Certified correlations of the spin-(5/2, ½) Heisenberg ladder with unequal diagonals

Each cell n ∈ ℤ has spins aₙ and bₙ of lengths 5/2 and ½ (ħ = 1), and

H = Σₙ [aₙ·aₙ₊₁ + bₙ·bₙ₊₁ + 0.75 aₙ·bₙ + 2 aₙ·bₙ₊₁ + 1.5 bₙ·aₙ₊₁].

Bound the mean of O = aₙ·bₙ₊₁, averaged over n, in every ground state, and then other correlations.

Bounds, including those on probabilities, are rounded outwards (lower ones down, upper ones up). Widths and probabilities come from the printed bounds.

The spectrum of O runs from −1.75 to 1.25. A matrix-product state of bond dimension χ = 48 has energy at most U = −11.3515 per cell. A ground state of H is a trial state for H + tΣₙO, so if that operator's energy is at least L(t), then t⟨O⟩ ≥ L(t) − U.

For t = −2, that operator is the sum of the translates of

K = 0.48 a₁·a₂ + 0.52 a₂·a₃ + b₁·b₂ + 0.22 a₁·b₁ + 0.53 a₂·b₂ + 1.23 b₁·a₂ + 0.27 b₂·a₃.

The lowest sectors of K begin at −7.951 for total spin 3/2, −9.1195 for 5/2 and −9.112 for 7/2. So ⟨O⟩ ≤ (−9.120 + 11.3515)/(−2) ≤ −1.115.

Averaged over translations, any state's density matrix on the consecutive sites b₁, a₂, b₂, a₃, b₃, a₄, b₄ (written b₁…b₄) has equal marginals on its first and last five spins. Minimizing the energy over all such matrices, at round values of t picked with hindsight from the optimization below, gives:

t | L(t) | ⟨O⟩
−5 | −10.813 | ≤ −0.107
−2 | −9.037 | ≤ −1.157
−1 | −10.314 | ≤ −1.037
5 | −20.053 | ≥ −1.741
10 | −28.654 | ≥ −1.731
20 | −46.041 | ≥ −1.735

With t optimized for each side, and shown rounded, the interval closes as follows. Each row rests on separate certificates, which are not printed. At infinite t, H drops out, which leaves a bound on O alone, such as an end of its spectrum. Widths are fractions of the operator's spectral range.

best cluster tried of each length, by L(0) | L(0) | best t (lower, upper) | ⟨O⟩ | width | time
a₁…b₂ | −13.631 | ∞, −2.433 | −1.75 to −0.689 | 35% | 0.1 s
a₁…a₃ | −11.970 | 20, −1.87 | −1.743 to −1.121 | 21% | 0.4 s
a₁…b₃ | −11.797 | 11.4, −1.774 | −1.738 to −1.144 | 20% | 0.7 s
b₁…b₄ | −11.795 | 9.8, −1.879 | −1.731 to −1.159 | 19% | 2 s

Without any U, b₁…b₄ allows −1.75 to 1.25; with U = −9.937 (χ = 1), −1.75 to −0.541; with U = −10.679 (χ = 2), −1.75 to −0.847; with U = −11.137 (χ = 4), −1.746 to −1.051.

The same method bounds other means. The last two columns, from the density matrix that gives L(0) and from the trial state, are uncertified.

operator | spectral range | proved on b₁…b₄ | width | at L(0) | trial state
aₙ·aₙ₊₁ | 15 | −7.388 to −6.728 | 4.4% | −7.243 | −6.942
bₙ·bₙ₊₁ | 1 | −0.388 to −0.051 | 34% | −0.247 | −0.240
aₙ·bₙ | 3 | 0.962 to 1.25 | 9.6% | 1.235 | 1.229
aₙ·bₙ₊₁ | 3 | −1.731 to −1.159 | 19% | −1.540 | −1.513
bₙ·aₙ₊₁ | 3 | −1.688 to −0.996 | 23% | −1.433 | −1.377
bₙ·aₙ₊₂ | 3 | 0.826 to 1.25 | 14% | 1.235 | 1.092
aₙ·aₙ₊₂ | 15 | 5.159 to 6.25 | 7.3% | 6.241 | 5.715
bₙ·bₙ₊₂ | 1 | 0.120 to 0.25 | 13% | 0.248 | 0.220
aₙ·bₙ₊₂ | 3 | 0.866 to 1.25 | 13% | 1.235 | 1.136

These averages over n have consequences. The spins aₙ and aₙ₊₁ are entangled for at least some n, as −6.728 < −6.25, the limit for separable states. The term 0.75 aₙ·bₙ has a positive mean energy, at least 0.721. The spins aₙ and bₙ₊₁ add up to 2 with mean probability 80.3 to 99.4%. The spins bₙ and aₙ₊₁ add up to 2 with mean probability 74.8 to 98.0%.